Two-orbital bosons with pair exchange on the comb at filling 1

Each site of the infinite comb (a backbone of A sites, each with one B site hanging from it) holds any number of bosons a and b, with n = n_a + n_b. An A site (1/2 of all) has 2 backbone bonds and 1 tooth bond, and a B site has 1 tooth bond.
H = −Σ_backbone K_ij − ¼ Σ_tooth K_ij + Σ u_i, with K_ij = a_i†a_j + b_i†b_j + h.c. and u = (5/8)n(n − 1) − (1/8)(a†² + b†²)(a² + b²).
Bound e, the lowest energy per site at mean density ⟨n⟩ = 1.

Bounds and percentage ranges are rounded outwards (lower ends down, upper ends up). Gaps and other percentages come from the printed numbers.

Anderson's bound writes H as a sum of overlapping cluster Hamiltonians h, each at least its lowest level. A chemical potential handles the density: replacing u by v = u + 0.7n shifts e by 0.7. Each h conserves N = Σ n, so small N can be diagonalized (levels at or near the minimum are rounded down, to certified floors). For the tail of large N, h is bounded by a sum of one-site floors, since ±K_ij ≤ n_i + n_j, and (a†² + b†²)(a² + b²) ≤ n² gives u ≥ −(5/8)n + ½n².
A backbone bond has h = −K₁₂ + (4/9)(v₁ + v₂). On |b, b⟩, |a, b⟩, |a, a⟩, |b², 0⟩, |ab, 0⟩, |a², 0⟩ (symmetrized) it is [28/45, 0, 0, −2, 0, 0; 0, 28/45, 0, 0, −2, 0; 0, 0, 28/45, 0, 0, −2; −2, 0, 0, 16/15, 0, −1/9; 0, −2, 0, 0, 53/45, 0; 0, 0, −2, −1/9, 0, 16/15]. For N = 0…6 the lowest levels are 0, −0.689, −1.218, −1.486, −1.59, −1.426, −1.097. For whole n the floor is (2/9)n² − (29/30)n ≥ 0.6n − 122/45 on each end, so h ≥ 0.6N − 244/45, which is at least −1.2223 from N = 7 on.
A tooth bond, from A to B, has h = −¼K₁₂ + (1/9)v₁ + v₂. For N = 0…4 the lowest levels are 0, −0.0103, 0.051, 0.23, 0.482. For whole n the floor is (1/18)n² − (29/120)n ≥ 0.3n − 95/72 on A and 0.5n² − 0.175n ≥ 0.3n on B, so h ≥ 0.3N − 95/72, which is at least 0.1805 from N = 5 on.
So e ≥ −0.7 + 1/2 × (−1.59) + 1/2 × (−0.0103) ≥ −1.501.

For the star of bonds around an A site, let h be 0.64u + 0.19n at the centre, plus the mean of 0.36u + 0.46n − K over its 2 backbone neighbours, plus u + 0.65n − 0.25K for its tooth neighbour. For N = 0…11 the lowest levels are 0, −0.525, −0.927, −1.177, −1.356, −1.42, −1.4224, −1.322, −1.164, −0.909, −0.598, −0.194. For whole n the floor is 0.32n² − 1.46n ≥ 0.4n − 2.7 on the centre, 0.09n² − 0.3825n ≥ 0.4n − 1.69 on each of 2 tips and 0.5n² − 0.225n ≥ 0.4n − 0.125 on one tip, so h ≥ 0.4N − 6.205, which is at least −1.405 from N = 12 on. The stars add up to H with u replaced by u + 0.65n, so e ≥ −0.65 + 1/2 × (−1.4224) ≥ −1.362.

Trial states bound e from above. The best Gutzwiller product of one-site states that was found has probabilities P(0), P(1), … ≈ 0.099, 0.326, 0.350, 0.172, 0.045, 0.007, 0.001, <0.001, … with a condensate amplitude of 1.30 on A, and 0.774, 0.216, 0.010, <0.001, … with a condensate amplitude of 0.48 on B. From its unrounded amplitudes, on-site energy 0.6 and hopping −1.85 give e ≤ −1.250. Products of clusters of 2 and 1 sites, holding 1/2 of the backbone bonds, give −1.262. Matrix-product states of bond dimension 2, 4 and 8 give −1.283, −1.293 and −1.296.

In the table, a cluster's bonds first have equal weights within a class, each with its share of its ends. Then each u, n and bond gets its own weight. The chemical potential is optimized for every entry. Sectors up to the listed N (lower for a row's smaller clusters) are certified one by one, on symmetric states, which hold the lowest level by Perron–Frobenius. An asterisk means that the tail's floor is reached, so a higher N could do better. Gaps from the reweighted bounds to −1.296 are relative to T = 1.87, the size of the hopping energy in the matrix-product state.
clusters | sites | N ≤ | states in the largest sector | e ≥ (equal) | e ≥ (reweighted) | gap | seconds
bonds | 2, 2 | 18 | 1330 | −1.500 | −1.431* | 7.2% | 0.6
pairs of adjacent bonds of one class + tooth bonds | 3, 2 | 23 | 49504 | −1.434 | −1.374* | 4.2% | 13
stars | 4 | 14 | 60048 | −1.365 | −1.361 | 3.5% | 9
sections 2 sites long | 4 | 14 | 58200 | −1.423 | −1.423 | 6.8% | 4

Once averaged over the lattice's symmetries, a state has the same ⟨n⟩, ⟨u⟩ and ⟨K⟩ throughout each class, and reweighting exploits that. The optimum of the equally weighted stars has these uncertified averages:
part | averages | its best share of the class's u or K
α: 1 A site of degree 3 | ⟨n⟩ = 1.75, ⟨u⟩ = 1.03 | 0.64
β: 2 A sites of degree 1 | ⟨n⟩ = 1.92, ⟨u⟩ = 1.22 | 0.36
γ: 1 B site of degree 1 | ⟨n⟩ = 0.18, ⟨u⟩ = 0.005 | 1.00
2 backbone bonds α–β | ⟨K⟩ = 3.58 | 1.00
1 tooth bond α–γ | ⟨K⟩ = 1.09 | 1.00
After reweighting, ⟨u⟩ = 1.10 on A sites, ⟨u⟩ = 0.01 on B sites, ⟨K⟩ = 3.54 on backbone bonds and ⟨K⟩ = 1.15 on tooth bonds. Leaving the weights of n or of u unoptimized gives −1.363 or −1.362. With all weights free, also making equivalent sites agree on every P(n) up to n = 4 adds nothing visible. At the reweighted optimum (−1.361) the 4-site cluster has N = 5 and 6 with weights 0.38 and 0.62. Thus −1.361 ≤ e ≤ −1.296, and the Gutzwiller bound is too high by 2.4% to 6.0% of T.

With the hopping scaled by s, using reweighted bonds:
s | e ≥ | Gutzwiller e ≤
1/4 | −0.193 | −0.111
1/2 | −0.538 | −0.408
3/4 | −0.958 (limited by the tail) | −0.803
5/4 | −1.922 (limited by the tail) | −1.722
3/2 | −2.421 (limited by the tail) | −2.207
2 | −3.428 (limited by the tail) | −3.194
As e is concave in s, the true hopping energy at s = 1 is at least (−3.428 + 1.296)/1 = −2.132 and at most (−1.296 + 0.538)/0.5 = −1.516.